Barta bounds for the 3dδ level of NC¹²⁺ at R = 0.6

An electron in ℝ³ has H = −½Δ − 7/r_A − 6/r_B in atomic units, with A and B fixed 0.6 apart. With ξ = (r_A+r_B)/0.6 and η = (r_B−r_A)/0.6, 3dδ is ρ²e^(2iφ)f(ξ)g(η), in cylindrical ρ and φ, where f has no node and g has no node. We enclose its energy E without any integral.

Bounds are rounded outwards (lower ones down, upper ones up). Gaps come from the printed bounds.

The atomic ψ = ρ²e^(2iφ)exp(−(7/3)r_A) has Hψ/ψ = −49/18 − 6/r_B, which has no floor. With both cusps, ρ²e^(2iφ)exp(−(7/3)r_A − 2r_B) has Hψ/ψ = −85/18 − (14/3)cos θ, where AB subtends θ at the electron, so −169/18 ≤ E ≤ −1/18.

For E = −(50/9)p², 2r_Ar_B(H−E) acts on fg as the sum of
X = −(ξ²−1)∂² − 6ξ∂ + p²(ξ²−1) − 7.8ξ and Y = −(1−η²)∂² + 6η∂ + p²(1−η²) − 0.6η.
X's lowest eigenvalue α and Y's lowest β grow with p and cancel at 3dδ, so α + β ≥ 0 at some p proves E ≥ −(50/9)p². By Barta's inequality they lie within the ranges of Xf/f and Yg/g for positive trial functions.

From below, take p = 1.225, t = (ξ−1)/(ξ+1) in [0,1), and f = (ξ+1)^(0.19) e^(−1.225ξ)h(t). Then Xf/f has the term (2.45×3.19 − 7.8)ξ ≥ 0.0155, and the rest is −1.0355 − 0.4161t − [t(1−t)²h″ + (3 − 6.52t − 1.38t²)h′]/h. Put h = exp(∫v dt) with v = 0.05. That makes the rest
−1.1855 − 0.0926t + 0.074t² − 0.0025t³,
whose turning and end values are −1.1855 at t = 0, −1.2151 at 0.65 and −1.2066 at 1. Adding the ξ term's 0.0155, α ≥ −1.200.
Put g = exp(∫v dη) with v = 0.11 + 0.22η. Then Yg/g = 1.5006 − 0.6η − 1.5006η² − (1−η²)(0.2321 + 0.0484η + 0.0484η²) + 6η(0.11 + 0.22η)
= 1.2685 + 0.0116η + 0.0031η² + 0.0484η³ + 0.0484η⁴,
whose turning and end values are 1.2600 at η = −1, 1.2563 at −0.80 and 1.3800 at 1. So β ≥ 1.256, α + β ≥ 0.056, and E ≥ −(50/9)(1.225)² ≥ −8.337. Here and below, coefficients are shown rounded, but each step and value uses the exact ones.

From above, take p = 1.217, and f = (ξ+1)^(0.204) e^(−1.217ξ)h(t). Then Xf/f has the term (2.434×3.204 − 7.8)ξ ≤ −0.001464, and the rest is −1.1085 − 0.4496t − [t(1−t)²h″ + (3 − 6.46t − 1.408t²)h′]/h. Put h = exp(∫v dt) with v = 0.057. That makes the rest
−1.2795 − 0.0846t + 0.0868t² − 0.0032t³,
whose turning and end values are −1.2795 at t = 0, −1.3006 at 0.50 and −1.2807 at 1. Adding the ξ term's −0.001464, α ≤ −1.281.
Put g = exp(∫v dη) with v = 0.104 + 0.206η. Then Yg/g = 1.4811 − 0.6η − 1.4811η² − (1−η²)(0.2168 + 0.0428η + 0.0424η²) + 6η(0.104 + 0.206η)
= 1.2643 − 0.0188η − 0.0707η² + 0.0428η³ + 0.0424η⁴,
whose turning and end values are 1.2120 at η = −1, 1.2655 at −0.12, 1.2413 at 0.69 and 1.2600 at 1. So β ≤ 1.266, α + β ≤ −0.015, and E ≤ −(50/9)(1.217)² ≤ −8.228.

At p = 1.225, α's floor −1.200 becomes −1.44 without the coefficient 0.05. At p = 1.225, β's floor 1.256 becomes 0.72 without the coefficient 0.11 and −0.06 without the coefficient 0.22. Without (ξ+1)^(0.19), Xf/f would fall like −0.45ξ and give no bound.

Tuning p and the polynomials in the two exponents, of the listed degrees in t and η, gives these bounds on E. It starts from a fit to the finite-difference results below. The slack is how far the floors lie under α and β at the true p.
degrees | lower | upper | gap/(−E) | slack under α, β | time
0, 0 | −10.1 | −7.8 | 28% | 0.3, 2 | 4 ms
0, 1 | −9.40 | −7.93 | 18% | 0.3, 1 | 40 ms
1, 2 | −8.266 | −8.242 | 0.29% | 0.001, 0.003 | 0.1 s
1, 3 | −8.264 | −8.245 | 0.23% | 0.001, 0.001 | 0.1 s
2, 4 | −8.26213 | −8.26191 | 0.0027% | 7×10⁻⁵, 0.0001 | 0.1 s
3, 6 | −8.2619981 | −8.2619944 | 4.5×10⁻⁵% | <10⁻⁶, <10⁻⁶ | 0.2 s

Finite differences, uncertified, give E ≈ −8.26200 and α = −β ≈ −1.261. At degree 2, the best Yg/g touches its floor at −0.72 (weight 0.21) and 0.24 (weight 0.79), the weights being the Lagrange multipliers of the search for the highest floor. As a distribution these have ⟨η⟩ = 0.04 and ⟨η²⟩ = 0.15, against the true 0.03 and 0.15.